What does it cost to align the spins of Kr¹⁵⁺?

Kr¹⁵⁺ (scandium-like krypton) has 21 electrons and a fixed nucleus, with H = Σᵢ(−½∇ᵢ² − 36/rᵢ) + W (continuum, nonrelativistic, atomic units), where W sums 1/rᵢⱼ over 210 pairs. Bound the lowest energy E(S) at total spin S = 1/2, 5/2, 7/2, 9/2, 11/2, 13/2, 17/2, 19/2 and 21/2, and compare it with the ground state's, E₀.

Bounds, including those on the percentage cost of full polarization, are rounded outwards (lower ones down, upper ones up). Gaps and percentages come from the printed numbers.

The Hartree–Fock determinant [Ar] 3d³ ⁴F gives E₀ ≤ −2642.5. A multiplet of spin S or more has a component with 21/2 + S electrons up and 21/2 − S down, which fill levels separately. Without W, shell n holds n² of each at −648/n²:

S | up, by shell | down, by shell | Σ 1/(2n²) | E(S) ≥
1/2 | 1 + 4 + 6 | 1 + 4 + 5 | 47/18 | −3384.0
5/2 | 1 + 4 + 8 | 1 + 4 + 3 | 47/18 | −3384.0
7/2 | 1 + 4 + 9 | 1 + 4 + 2 | 47/18 | −3384.0
9/2 | 1 + 4 + 9 + 1 | 1 + 4 + 1 | 745/288 | −3352.5
11/2 | 1 + 4 + 9 + 2 | 1 + 4 | 41/16 | −3321.0
13/2 | 1 + 4 + 9 + 3 | 1 + 3 | 79/32 | −3199.5
17/2 | 1 + 4 + 9 + 5 | 1 + 1 | 73/32 | −2956.5
19/2 | 1 + 4 + 9 + 6 | 1 | 35/16 | −2835.0
21/2 | 1 + 4 + 9 + 7 | 0 | 55/32 | −2227.5

This already excludes S = 21/2 for the ground state. Smearing the 21 electrons to Gaussians of width s lowers their repulsion, and their difference from a screening charge (charges q shaped like exp(−r²/a²)) has a positive Coulomb energy. Dropping that square gives Onsager's inequality W ≥ Σᵢu(rᵢ) − D, with u(r) = maxₛ[Σq erf(r/√(a² + s²))/r − 1/(√(2π)s)] and D = ΣΣqq′/√(π(a² + a′²)). That leaves independent electrons, whose lowest levels we add up. In −½∇² − 36/r + u with no condition on the spin, (q, a) = (2, 0.044), (7, 0.14), (11.8, 0.42) gives D ≤ 689.39 and, per electron, the lower bounds 1s² −541.27, 2s² −88.84, 2p⁶ −83.17, 3s² −26.78, 3p⁶ −24.66, 3d³ −20.88, so E₀ ≥ −2023.40 − 689.39 ≥ −2712.8.

Refitting the screening for each S, and taking a determinant of that spin, brackets each excitation energy:

S | determinant | E(S) ≤ | E(S) ≥ | E(S) − E₀
1/2 | [Ar] 3d³ | −2642.2 | −2712.8 | 0 to 70.6
5/2 | [Ne] 3s² 3p⁵ 3d⁴ | −2639.0 | −2709.1 | 0 to 73.8
7/2 | [Ne] 3s² 3p⁴ 3d⁵ | −2636.0 | −2705.3 | 0 to 76.8
9/2 | [Ne] 3s² 3p³ 3d⁵ 4s | −2625.1 | −2692.8 | 0 to 87.7
11/2 | [Ne] 3s 3p³ 3d⁵ 4s 4p | −2611.3 | −2677.0 | 0 to 101.5
13/2 | 1s² 2s² 2p⁵ 3s 3p³ 3d⁵ 4s 4p² | −2541.4 | −2602.6 | 39.9 to 171.4
17/2 | 1s² 2s² 2p³ 3s 3p³ 3d⁵ 4s 4p³ 4d | −2392.5 | −2443.8 | 198.7 to 320.3
19/2 | 1s² 2s 2p³ 3s 3p³ 3d⁵ 4s 4p³ 4d² | −2309.2 | −2355.1 | 287.4 to 403.6
21/2 | 1s 2s 2p³ 3s 3p³ 3d⁵ 4s 4p³ 4d³ | −1764.1 | −1797.3 | 845.2 to 948.7

Here are the certificates for four of these rows. For S = 11/2, (q, a) = (1.8, 0.042), (6.1, 0.13), (8.2, 0.32), (4.8, 0.73) and D ≤ 660.70 (the unrounded sum of self-energies near 30.8, 114, 83.8, 12.6 and cross terms near 90.7, 51.6, 13.3, 163, 44.6, 55.7). For S = 13/2, (q, a) = (1.8, 0.042), (5.4, 0.13), (8.3, 0.32), (5.5, 0.77) and D ≤ 619.94 (the unrounded sum of self-energies near 30.8, 89.5, 85.9, 15.7 and cross terms near 80.3, 52.2, 14.5, 146, 42.9, 61.8). For S = 19/2, (q, a) = (1.7, 0.043), (3.2, 0.12), (8, 0.31), (8.1, 0.79) and D ≤ 502.84 (the unrounded sum of self-energies near 26.8, 34.0, 82.4, 33.1 and cross terms near 48.2, 49.0, 19.6, 86.9, 36.6, 86.2). For S = 21/2, (q, a) = (1, 0.056), (3.1, 0.13), (8.1, 0.31), (8.8, 0.79) and D ≤ 443.94 (the unrounded sum of self-energies near 7.12, 29.5, 84.4, 39.1 and cross terms near 24.7, 29.0, 12.5, 84.3, 38.4, 94.8). Lower bounds on the filled levels:

subshell | S = 11/2 | S = 13/2 | S = 19/2 | S = 21/2
1s | 1↑ 1↓ −543.25 | 1↑ 1↓ −547.89 | 1↑ 1↓ −562.45 | 1↑ −576.86
2s | 1↑ 1↓ −90.41 | 1↑ 1↓ −93.06 | 1↑ −101.52 | 1↑ −106.02
2p | 3↑ 3↓ −84.80 | 3↑ 2↓ −87.81 | 3↑ −97.33 | 3↑ −102.87
3s | 1↑ −27.88 | 1↑ −28.76 | 1↑ −31.87 | 1↑ −33.18
3p | 3↑ −25.78 | 3↑ −26.73 | 3↑ −30.09 | 3↑ −31.59
3d | 5↑ −22.07 | 5↑ −23.13 | 5↑ −26.95 | 5↑ −28.44
4s | 1↑ −12.67 | 1↑ −12.91 | 1↑ −13.89 | 1↑ −14.29
4p | 1↑ −11.86 | 2↑ −12.10 | 3↑ −13.13 | 3↑ −13.57
4d | empty | empty | 2↑ −11.82 | 3↑ −12.23

So E(11/2) ≥ −2016.22 − 660.70 ≥ −2677.0, E(13/2) ≥ −1982.66 − 619.94 ≥ −2602.6, E(19/2) ≥ −1852.22 − 502.84 ≥ −2355.1 and E(21/2) ≥ −1353.33 − 443.94 ≥ −1797.3. As −2602.6 > −2642.5, every ground state of Kr¹⁵⁺ has S ≤ 11/2. S = 11/2 is not excluded: its determinant is 31.2 above the best one, but its gap is 65.7. Between neighbouring rows the bounds prove E(11/2) < E(13/2), E(13/2) < E(17/2), E(17/2) < E(19/2) and E(19/2) < E(21/2).

Each gap, split by evaluating the steps in the determinant, against its exchange energy X (uncertified):

S | gap | smearing loss | dropped square | the rest | X | gap/X
1/2 | 70.6 | 31.7 | 38.1 | 0.8 | 78.4 | 0.90
5/2 | 70.1 | 31.2 | 38.2 | 0.7 | 79.0 | 0.89
7/2 | 69.3 | 30.8 | 37.7 | 0.8 | 79.8 | 0.87
9/2 | 67.7 | 29.9 | 37.0 | 0.8 | 79.2 | 0.85
11/2 | 65.7 | 28.9 | 36.0 | 0.8 | 79.1 | 0.83
13/2 | 61.2 | 26.9 | 33.7 | 0.6 | 76.0 | 0.81
17/2 | 51.3 | 22.5 | 28.2 | 0.6 | 71.4 | 0.72
19/2 | 45.9 | 19.8 | 25.6 | 0.5 | 70.6 | 0.65
21/2 | 33.2 | 12.4 | 20.3 | 0.5 | 62.6 | 0.53

From S = 1/2 to 21/2 the antiparallel pairs, which no Fermi hole keeps apart, go from 110 to 0, and the smearing loss from 40% to 20% of X. Full polarization costs between 31.9% and 35.0% of the total binding energy.